Lower bounds from smaller clusters, for charges (−4, +3, +3, −2) of masses (2, 1.5, 1.5, 1) in a plane

Four point charges move in a continuous plane, with H = Σ pᵢ²/2mᵢ + Σᵢ<ⱼ qᵢqⱼ/rᵢⱼ and ħ = 1. Particles 1 to 4 have charges −4, +3, +3, −2 and masses 2, 1.5, 1.5, 1. E is the bottom of the spectrum, at zero total momentum, with identical particles symmetric in space. Labels such as 12 name groups of particles. Bound E by splitting H.

Bounds are rounded outwards (lower ones down, upper ones up). Gaps, and percentages of them, come from the printed numbers.

If H is split into pieces, E is at least the sum of their ground energies. An attraction −g/r with kinetic energy νk²/2, where the momentum k is conjugate to the separation, has the ground energy −2g²/ν. An isolated pair has ν = 1/mᵢ + 1/mⱼ:
attracting pairs | g | ν | energy alone
12, 13 | 12 | 7/6 | −246.9
24, 34 | 6 | 5/3 | −43.2

Drop the repulsions (14, 23) and divide each particle's kinetic energy equally among its attractions. Rounded down, the pairs get ν₁₂ = ν₁₃ = 7/12; ν₂₄ = ν₃₄ = 5/6, so E ≥ −2[2 × 144/(7/12) + 2 × 36/(5/6)] ≥ −1160.3. Better, particle 1 gives 0.5 to 12 and 0.5 to 13; 2 gives all to 12; 3 gives all to 13; 4 gives 0.5 to 24 and 0.5 to 34. Then ν₁₂ = ν₁₃ = 11/12; ν₂₄ = ν₃₄ = 0.5, and E ≥ −2[2 × 144/(11/12) + 2 × 36/0.5] ≥ −916.4.

At zero total momentum p₁ can be eliminated, and any combination Σcₙpₙ with cⱼ − cᵢ = 1 (and c₁ = 0) is conjugate to the separation of i and j. A semidefinite program picks
k₁₂ = p₂ + 0.25p₃ + 0.45p₄, ν₁₂ = 1.052
k₁₃ = 0.25p₂ + p₃ + 0.45p₄, ν₁₃ = 1.052
k₂₄ = −0.21p₂ + 0.08p₃ + 0.79p₄, ν₂₄ = 0.855
k₃₄ = 0.08p₂ − 0.21p₃ + 0.79p₄, ν₃₄ = 0.855
To three decimals, Σνk² is 1.161p₂² + 1.161p₃² + 1.493p₄² + 0.995p₂·p₃ + 1.008p₂·p₄ + 1.008p₃·p₄, and twice the kinetic energy is 1.167p₂² + 1.167p₃² + 1.5p₄² + p₂·p₃ + p₂·p₄ + p₃·p₄. Unrounded, the latter minus the former is positive semidefinite. So E ≥ −2[2 × 144/1.052 + 2 × 36/0.855] ≥ −716.0.

A triple can also keep part of a repulsion. Each takes a positive part of the kinetic form, which fixes its three ν (rounded here, with their shares of the isolated values; the rest of each is spent in triples that lack that pair). Its energy is at least inf (hφ)/φ for its Hamiltonian h and any φ > 0 (Barta). Here log φ is a polynomial of 255 terms in compactified distances, and Bernstein expansions verify the infimum. With optimized shares:
123: potential −9.48/r₁₂ − 9.48/r₁₃ + 9/r₂₃, with ν₁₂ = 0.8823 (76%), ν₁₃ = 0.8823 (76%), ν₂₃ = 0.7105 (53%). Its pair 12 alone would have −203.7, and the triple is above −238.33.
124 (and likewise 134): potential −2.52/r₁₂ − 6/r₂₄ + 4/r₁₄, with ν₁₂ = 0.2796 (24%), ν₂₄ = 1.1225 (67%), ν₁₄ = 0.4483 (30%). Its pair 24 alone would have −64.14, and the triple is above −65.46.
No attraction goes to 234. So E ≥ −238.33 − 2 × 65.46 ≥ −369.3.

From above, 200 correlated Gaussians give E ≤ −345.4, in ball arithmetic. Relative to that energy:
pieces | E ≥ | gap | seconds
pairs, equal shares | −1160.3 | 236% | –
pairs, tuned shares | −916.4 | 165% | –
pairs, mixed momenta | −716.0 | 107% | 0.03
triples | −369.3 | 6.9% | 98
Thus −369.3 ≤ E ≤ −345.4, from the row for triples. Triples close 94% of the gap that pairs leave.

The rest is uncertified. The triples' own trial energies add up to −365.1, so up to about 18% of their gap comes from bounding them, and the rest from the splitting. With the repulsions dropped, the best triples would give about −693. In the Gaussian state the repulsion is 76.6 (14) and 141 (23), or 59% of the pairs' gap of 370.6. Each triple's mean in that state exceeds its bound. The last column is the loss, relative to |E|, of the best splitting without that triple and its copies.
triple | mean | excess, over all copies | loss without it
123 | −231.40 | 6.93 | 47%
124 (×2) | −57.04 | 16.84 | 32%

The relaxations' optimal ⟨1/r⟩, beside the Gaussian state's:
pairs | coupling | pairs' optimum | triples' optimum | Gaussians
12, 13 | −12 | 45.6 | 31 | 32.1
14 | +8 | dropped | 9.7 | 9.57
23 | +9 | dropped | 14 | 15.7
24, 34 | −6 | 28.1 | 15 | 11.5